Casimir inequalities for the spin-½ Heisenberg chain of linear tetramers

Each cell n ∈ ℤ has spins aₙ, bₙ, cₙ and dₙ of length ½ (ħ = 1), and

H = Σₙ [4 (aₙ·bₙ + cₙ·dₙ) + 8 bₙ·cₙ + dₙ·aₙ₊₁].

Bound the ground-state energy per cell, e, in exact rationals by adding angular momenta.

Bounds and percentage ranges are rounded outwards (lower ends down, upper ends up). The gap and percentages come from the printed bounds.

Averaged over n, let x = ⟨aₙ·bₙ + cₙ·dₙ⟩/2, y = ⟨bₙ·cₙ⟩ and z = ⟨dₙ·aₙ₊₁⟩, so that e = 8x + 8y + z. A block here is two groups of spins, with one coupling inside each and one between them. The pairs in a group of total length A add up to [A(A + 1) − Σs(s + 1)]/2, and groups of lengths A ≥ B have a scalar product in [−B(A + 1), AB]. A block's lowest level, averaged over its images under the lattice's symmetries, is a linear inequality on the means, and a linear program combines these.

Single bonds give x ≥ −3/4, y ≥ −3/4 and z ≥ −3/4, so e ≥ −6 − 6 − 3/4 = −51/4 = −12.75.

Blocks of three spins:
- b₁·(a₁ + c₁) ≥ −½×(1 + 1), so x + y ≥ −1 (the last optimum had −3/2).
- d₁·(c₁ + a₂) ≥ −½×(1 + 1), so x + z ≥ −1 (was −3/2).
Then e = 7(x + y) + (x + z) + y ≥ −7 − 1 − 3/4 = −35/4 = −8.75. An optimal point is x = −1/4, y = −3/4, z = −3/4. Such blocks of four, five or six gain nothing in x, y and z alone.

All two-group blocks of up to six among seven consecutive spins (ordered a₁, b₁, c₁, d₁, a₂, …), with 15 unknowns, stay at −35/4.

From above, take products of blocks in which two groups at full length are coupled to their least total spin. The projection theorem gives the moments, and a bond between blocks has their product. Periods of 1 and 2 cells were searched.
- Single spins, repeated every cell: point a₁, c₁ up and b₁, d₁ down. Then x = −1/4, y = −1/4 and z = −1/4, so e ≤ −17/4 = −4.25.
- Pairs, repeated every cell: couple b₁ with c₁ to a singlet, so that ⟨b₁·c₁⟩ = −3/4; likewise d₁ with a₂. Then x = 0, y = −3/4 and z = −3/4, so e ≤ −27/4 = −6.75.
- Up to five spins, repeated every cell: couple a₁ + c₁ (spin 1) with b₁ + d₁ (spin 1) to a singlet, so that, for example, ⟨a₁·b₁⟩ = −1/2. Then x = −1/2, y = −1/2 and z = 0, so e ≤ −8.

Numerically, weighted clusters of 13 spins certify e ≥ −8.0603 (0.4 s for the best cluster tried), and a matrix-product state of bond dimension 32 certifies e ≤ −8.0562 (0.6 s). The gap between the rational bounds −35/4 and −8 is 0.750, about 9.3% of |e| ≈ 8.0562. By the numerical bounds, the rational lower bound's own error is 91 to 93% of that gap.

The matrix-product state has x = −0.4812, y = −0.5105 and z = −0.1232 (uncertified). Its excess over −35/4 is the sum of each inequality's slack times its multiplier:

inequality | slack | multiplier | product
x + y ≥ −1 | 0.0083 | 7 | 0.0581
x + z ≥ −1 | 0.3956 | 1 | 0.3956
y ≥ −3/4 | 0.2395 | 1 | 0.2395

These products, from the rounded means, add up to 0.6932.